A two-electron ZnO quantum dot in a magnetic field

Two electrons move in a continuous plane with ħω₀ = 3 meV of parabolic confinement and a perpendicular field of 2 T. ZnO is modelled by one band with m* = 0.3, dielectric constant 8.5 and |g*| = 2, taking 1 hartree = 27211.4 meV and μ_B = 0.057884 meV/T as exact. Is the ground state a singlet or a triplet?

Bounds on ε, on energies and on the fields at which levels change order are rounded outwards (lower ones down, upper ones up). Percentages come from the printed bounds.

In meV, ½ħω_c = 0.057884 × 2/0.3 = 0.385893, ħω = √(3² + 0.385893²) = 3.02472, and the effective hartree is 27211.4 × 0.3/8.5² = 112.989. So the relative motion is p² + r²/4 + λ/r with λ = √(112.989/3.02472) = 6.11189. If λ/r raises its lowest level of angular momentum m by ε, the energy is 3.02472(2 + m + ε) − 0.385893m, less 2 × 0.057884 × 2 = 0.23154 for the triplets of odd m. Only m ≥ 0 can win.

In the free state, Bazley gives ε ≥ min(λ/⟨r⟩, 2), and first order ε ≤ λ⟨r⟩/(2m + 1). The tangent 1/r ≥ 3/2a − r²/2a³ leaves an oscillator.
m | ⟨r⟩ | Bazley | a | tangent | first order
0 | √(π/2) | 2.000 | 2.4 | 3.8199 + 1(√0.1158 − 1), so 3.160 | 7.661
1 | (3/2)√(π/2) | 2.000 | 2.6 | 3.5261 + 2(√0.3045 − 1), so 2.629 | 3.831
2 | (15/8)√(π/2) | 2.000 | 2.9 | 3.1613 + 3(√0.4988 − 1), so 2.280 | 2.873

Now let f be that state times n powers of r. Rayleigh–Ritz gives upper bounds, and the inner projection λ/r ≥ λ|g⟩⟨g|r|g⟩⁻¹⟨g|, on the functions g = (free Hamiltonian − energy)f, gives lower ones.
m | at λ = 0 | simple bounds | n = 8
0 | 6.049 | [15.607, 29.222] | [17.64362, 17.64363]
1 | 8.457 | [16.408, 20.045] | [17.64183, 17.64184]
2 | 11.327 | [18.223, 20.018] | [19.01645, 19.01646]
The tangent at a = 3.2 puts m = 3 above 19.881 even with the Zeeman term, and rises by about 2.0 for each further m. So the ground state is the m = 1 triplet, with the m = 0 singlet 0.00178 to 0.00180 meV higher. Of the listed m, the simple bounds would leave m = 0, 1 and 2 open.

The first five m have these energies at other fields, where a higher m may lie lower.
B (T) | ħω | λ | m = 0 | m = 1 | m = 2 | m = 3 | m = 4
0 | √(9 + 0²) = 3.000 | 6.137 | [17.532, 17.533] | [18.141, 18.142] | [19.654, 19.655] | [21.672, 21.673] | [23.974, 23.975]
0.5 | √(9 + 0.09647²) = 3.002 | 6.135 | [17.539, 17.540] | [17.994, 17.995] | [19.470, 19.471] | [21.334, 21.335] | [23.599, 23.600]
1 | √(9 + 0.1929²) = 3.006 | 6.131 | [17.560, 17.561] | [17.862, 17.863] | [19.302, 19.303] | [21.015, 21.016] | [23.246, 23.247]
3 | √(9 + 0.57884²) = 3.0553 | 6.081 | [17.781, 17.782] | [17.479, 17.480] | [18.795, 18.796] | [19.930, 19.931] | [22.048, 22.049]
4 | √(9 + 0.7718²) = 3.098 | 6.039 | [17.971, 17.972] | [17.372, 17.373] | [18.638, 18.639] | [19.497, 19.498] | [21.575, 21.576]
6 | √(9 + 1.1577²) = 3.2156 | 5.928 | [18.497, 18.498] | [17.313, 17.314] | [18.500, 18.501] | [18.834, 18.835] | [20.859, 20.860]

These selected pairs of levels provably change order:
m | n | between (T) | width/upper end | time
0 and 1 | 2 | not resolved | – | –
0 and 1 | 3 | 1.73 and 2.04 | 15% | 0.31 s
0 and 1 | 4 | 1.9918 and 1.9960 | 0.21% | 0.23 s
0 and 1 | 6 | 1.99409 and 1.99410 | 0.00050% | 0.17 s
1 and 3 | 8 | 12.15139 and 12.15140 | 8.2×10⁻⁵% | 0.24 s